Three different atoms in a one-dimensional trap

Atoms A, B and C of masses 1, 6 and 1 move on a continuous line, each in a harmonic trap with ħ = ω = 1. Pairs repel by gδ(x − x′), with g(AB) = 2, g(AC) = 0.5 and g(BC) = 1. E is the lowest level of even parity of the internal motion, without the centre of mass's ½.

Bounds are rounded outwards (lower ones down, upper ones up). Gaps come from the printed numbers.

In mass-scaled coordinates this is a plane oscillator, where a pair of reduced mass μ makes a δ line of strength γ = g√μ: 2√(6/7) = 1.8516 for AB, 0.5√(1/2) = 0.35355 for AC and 1√(6/7) = 0.92582 for BC. Each ordering fills a wedge of angle φ, with cos²φ = (6/7) × (1/2)/1² = 3/7 (49.11°) for BAC, cos²φ = (6/7) × (6/7)/6² = 1/49 (81.79°) for ABC and cos²φ = (1/2) × (6/7)/1² = 3/7 (49.11°) for ACB. Free levels are 1, 3, 3, 3, 5, 5, 5, 5, …, and hard cores on all three pairs give 1 + 180°/81.79° in ABC, so 1 ≤ E ≤ 3.201.

In the free state with (0, 0) quanta along and across AB, √π V = 1.8516 + 0.35355 + 0.92582 ≈ 3.131, so first order estimates 1 + 3.131/√π = 2.766.

Weinstein weakens each line by letting it act on only n Hermite modes. With G their free resolvent, each negative eigenvalue of 1/γ + G(ε) is a level lifted above ε. Take ε = 1.96 and the mode exp(−x²/2), which leaves 1.46 for the motion across. On one line G = Γ(−0.48)/2Γ(0.02) = −0.03594. Between lines √π G = Σⱼ C(2j, j) 4⁻ʲ cos²ʲφ/(2j + 1 − ε):
AB and AC: −1/0.96 + (3/14)/1.04 + (27/392)/3.04 + (135/5488)/5.04 + 0.00922/7.04 + …, so the whole series gives G = −0.45484
AB and BC: −1/0.96 + (1/98)/1.04 + (3/19208)/3.04 + 2.66×10⁻⁶/5.04 + 4.74×10⁻⁸/7.04 + …, so G = −0.58213
AC and BC: −1/0.96 + (3/14)/1.04 + (27/392)/3.04 + (135/5488)/5.04 + 0.00922/7.04 + …, so G = −0.45484.
On AB, AC and BC, 1/γ + G = [[0.54006 − 0.03594, −0.45484, −0.58213], [−0.45484, 2.82843 − 0.03594, −0.45484], [−0.58213, −0.45484, 1.08012 − 0.03594]], with eigenvalues −0.0091, 1.40 and 2.95. Of one free level under 1.96, none can stay, so E ≥ 1.96. At 2.01, [[0.549, −0.420, −0.553], [−0.420, 2.837, −0.420], [−0.553, −0.420, 1.089]] lifts zero of one, too few.

Rayleigh–Ritz with polynomials in each wedge's polar coordinates gives upper bounds. Gaps are relative to the shift from 1, about 1.07.
n | trial functions | lower | upper | gap | time
1 | 7 | 1.96 | 2.09 | 12% | 0.12 s
2 | 19 | 2.058 | 2.074 | 1.5% | 0.15 s
4 | 61 | 2.0702 | 2.0735 | 0.31% | 0.17 s
8 | 127 | 2.07254 | 2.07343 | 0.083% | 0.25 s
16 | 271 | 2.07315 | 2.07343 | 0.026% | 0.55 s
32 | 433 | 2.073340 | 2.073430 | 0.0084% | 1.3 s
So 2.073340 ≤ E ≤ 2.073430. Eight modes give 1.523 without AB (whose trial ⟨V⟩ is 0.265), 1.929 without AC (whose trial ⟨V⟩ is 0.118) and 1.697 without BC (whose trial ⟨V⟩ is 0.258).

The same methods enclose the other low levels of this symmetry.
level | free | bounds (lower at n = 8) | all cores hard
second | 3 | [3.140398, 3.140402] | 1 + 180°/49.11° ≈ 4.665 in BAC
third | 3 | [3.765506, 3.765526] | 1 + 180°/49.11° ≈ 4.665 in ACB
fourth | 3 | [3.9220, 3.9240] | 3 + 180°/81.79° ≈ 5.201 in ABC
fifth | 5 | [5.057103, 5.057105] | 1 + 360°/81.79° ≈ 5.402 in ABC
sixth | 5 | [5.126346, 5.126351] | 3 + 180°/49.11° ≈ 6.665 in BAC

Scaling all couplings:
g(AB), g(AC), g(BC) | lower at n = 16 | upper
0.2, 0.05, 0.1 | 1.1665132 | 1.1665151
1, 0.25, 0.5 | 1.671097 | 1.671191
4, 1, 2 | 2.52595 | 2.52638
20, 5, 10 | 3.09349 | 3.09363